Three different atoms in a one-dimensional trap

Atoms A, B and C of masses 3, 4 and 4 move on a continuous line, each in a harmonic trap with ħ = ω = 1. Pairs repel by gδ(x − x′), with g(AB) = 3, g(AC) = 0.5 and g(BC) = 5. E is the third level of even parity of the internal motion, without the centre of mass's ½.

Bounds are rounded outwards (lower ones down, upper ones up). Gaps come from the printed numbers.

In mass-scaled coordinates this is a plane oscillator, where a pair of reduced mass μ makes a δ line of strength γ = g√μ: 3√(12/7) = 3.9279 for AB, 0.5√(12/7) = 0.65465 for AC and 5√2 = 7.0711 for BC. Each ordering fills a wedge of angle φ, with cos²φ = (12/7) × (12/7)/3² = 16/49 (55.150°) for BAC, cos²φ = (12/7) × 2/4² = 3/14 (62.425°) for ABC and cos²φ = (12/7) × 2/4² = 3/14 (62.425°) for ACB. Free levels are 1, 3, 3, 3, 5, 5, 5, 5, …, and hard cores on all three pairs give 1 + 180°/55.150° in BAC, so 3 ≤ E ≤ 4.264.

In the free states with (2, 0), (1, 1) and (0, 2) quanta along and across AB, √π V = 3.9279 × [[1, 0, 0], [0, 0, 0], [0, 0, 1/2]] + 0.65465 × [[0.3334, −0.0068, 0.3299], [−0.0068, 0.6597, 0.3384], [0.3299, 0.3384, 0.5069]] + 7.0711 × [[139/392, 0.1036, 99/392], [0.1036, 99/196, −0.3938], [99/392, −0.3938, 251/392]] ≈ [[6.654, 0.728, 2.002], [0.728, 4.003, −2.563], [2.002, −2.563, 6.823]], with eigenvalues 1.884, 6.401 and 9.195, so first order estimates 3 + 6.401/√π = 6.611, beyond even the hard-core value.

Weinstein weakens each line by letting it act on only n Hermite modes. With G their free resolvent, each negative eigenvalue of 1/γ + G(ε) is a level lifted above ε. Take ε = 3.39 and the mode exp(−x²/2), which leaves 2.89 for the motion across. On one line G = Γ(−1.195)/2Γ(−0.695) = −0.5877. Between lines √π G = Σⱼ C(2j, j) 4⁻ʲ cos²ʲφ/(2j + 1 − ε):
AB and AC: −1/2.39 − (8/49)/0.39 + (96/2401)/1.61 + 0.0109/3.61 + 0.00311/5.61 + …, so the whole series gives G = −0.4561
AB and BC: −1/2.39 − (3/28)/0.39 + (27/1568)/1.61 + 0.00307/3.61 + 0.000577/5.61 + …, so G = −0.3845
AC and BC: −1/2.39 − (3/28)/0.39 + (27/1568)/1.61 + 0.00307/3.61 + 0.000577/5.61 + …, so G = −0.3845.
On AB, AC and BC, 1/γ + G = [[0.2546 − 0.5877, −0.4561, −0.3845], [−0.4561, 1.5275 − 0.5877, −0.3845], [−0.3845, −0.3845, 0.1414 − 0.5877]], with eigenvalues −0.962, −0.0074 and 1.13. Of four free levels under 3.39, two can stay, so E ≥ 3.39. At 3.44, [[−0.241, −0.424, −0.362], [−0.424, 1.032, −0.362], [−0.362, −0.362, −0.354]] lifts one of four, too few.

Rayleigh–Ritz with polynomials in each wedge's polar coordinates gives upper bounds. Gaps are relative to the shift from 3, about 0.903.
n | trial functions | lower | upper | gap | time
1 | hard cores | 3.39 | 4.27 | 97% | 70 ms
2 | 19 | 3.902 | 3.991 | 9.9% | 90 ms
4 | 61 | 3.902664 | 3.902684 | 0.0022% | 90 ms
8 | 127 | 3.90266843 | 3.90266931 | 9.7×10⁻⁵% | 0.15 s
So 3.90266843 ≤ E ≤ 3.90266931. Eight modes give 3.837 without AB (whose trial ⟨V⟩ is 0.056), 3.891 without AC (whose trial ⟨V⟩ is 0.011) and 3.698 without BC (whose trial ⟨V⟩ is 0.094).

The same methods enclose the other low levels of this symmetry.
level | free | bounds (lower at n = 8) | all cores hard
lowest | 1 | [2.7157, 2.7170] | 1 + 180°/62.425° ≈ 3.883 in ABC
second | 3 | [3.587799, 3.587860] | 1 + 180°/62.425° ≈ 3.883 in ACB
fourth | 3 | [4.6181, 4.6222] | 3 + 180°/62.425° ≈ 5.883 in ABC
fifth | 5 | [5.52347, 5.52367] | 3 + 180°/62.425° ≈ 5.883 in ACB
sixth | 5 | [5.679057, 5.679070] | 3 + 180°/55.150° ≈ 6.264 in BAC

Scaling all couplings:
g(AB), g(AC), g(BC) | lower at n = 16 | upper
0.3, 0.05, 0.5 | 3.3000763 | 3.3000791
1.5, 0.25, 2.5 | 3.7612447 | 3.7612452
6, 1, 10 | 3.9926067 | 3.9926082
30, 5, 50 | 4.1337190 | 4.1337203